Barta's bound for the XXZ model on a 6-site fragment of the honeycomb lattice

For 6 spins 1/2, H = Σ (SᵢˣSⱼˣ + SᵢʸSⱼʸ + 0.5 SᵢᶻSⱼᶻ) over 5 bonds: 1–2, 2–4, 3–4, 4–5, 5–6. Bound the lowest energy E with total Sᶻ = 0, and the step from E to the lowest energy with Sᶻ = 1.

Bounds are rounded outwards (lower ones down, upper ones up) unless marked “about”, and the stars' minima are rounded down. Errors and the step's range come from the printed bounds.

Rotating the sublattice {1,4,6} by π about z (Marshall) makes every exchange element −1/2, so E ≥ min Hψ/ψ for any ψ > 0 on the 20 configurations with 3 spins down. If a counts antiparallel bonds, ψ = 1 has Hψ/ψ = 0.625 − 0.75a. As a is at most 5 and averages 5×2×3×3/(6×5) = 3, −3.125 ≤ E ≤ −1.625.

Take ψ = tᵃ with t = 1.31. Exchanging an antiparallel bond's spins adds −½t^(the change in a) to the diagonal energy. The worst configuration at each a:
a | configurations | down spins of the worst | Hψ/ψ
5 | 2 | {2,3,5} | −0.625 − ½(2t⁻¹ + t⁻² + 2t⁻³) ≥ −2.125
4 | 4 | {1,3,5} | −0.375 − ½(t + 1 + 2t⁻¹) ≥ −2.294
3 | 6 | {2,4,5} | −0.125 − ½(t² + 2t) ≥ −2.294
2 | 8 | {2,3,4} | 0.125 − ½(t³ + t) ≥ −1.655
So E ≥ −2.294. Raising t worsens the row a = 3, and lowering it a = 4. Numerically, those values of a hold 20% and 42% of the true state's weight.

For comparison, a star of d bonds with Sᶻ = m has its lowest level at −Δ/4 − ½√((d+1)²/4 + (Δ² − 1)m²) if |m| ≤ (d − 1)/2, where Δ = 0.5 is the zz coupling. Its polarized states, at Δd/4, lie higher. H is the sum of the stars of 1 and 2 bonds around {2,3,5}, with the minima −0.125 − 2/4 and −0.125 − ½√(1.5² − 0.75×0.5²), so E ≥ −0.625 − 2×0.844 = −2.313.

The eigenvector certifies −2.081808 ≤ E ≤ −2.081807. Barta's and Rayleigh's bounds, each optimized, with parameters counted after symmetry and errors relative to that upper end:
  tᵃ (1 parameter): −2.294 (10%) and −1.978 (5.0%)
  a factor per bond (3 parameters): −2.112 (1.5%) and −2.0803 (0.072%)
  + pairs at distance 2 (5 parameters): −2.081808 (<0.001%) and −2.081807 (<0.001%)
  + all pairs (5 parameters): −2.081808 (<0.001%) and −2.081807 (<0.001%)
Rayleigh's best t is about 1.508, and at its unrounded value Barta's bound is about −2.8.

With 2 spins down, such functions give [−1.682709, −1.682708]. So by them alone the step lies between −1.682709 + 2.081807 = 0.399098 and −1.682708 + 2.081808 = 0.3991. That sector's eigenvector certifies [−1.682709, −1.682708], and the two eigenvectors put the difference in [0.399098, 0.3991].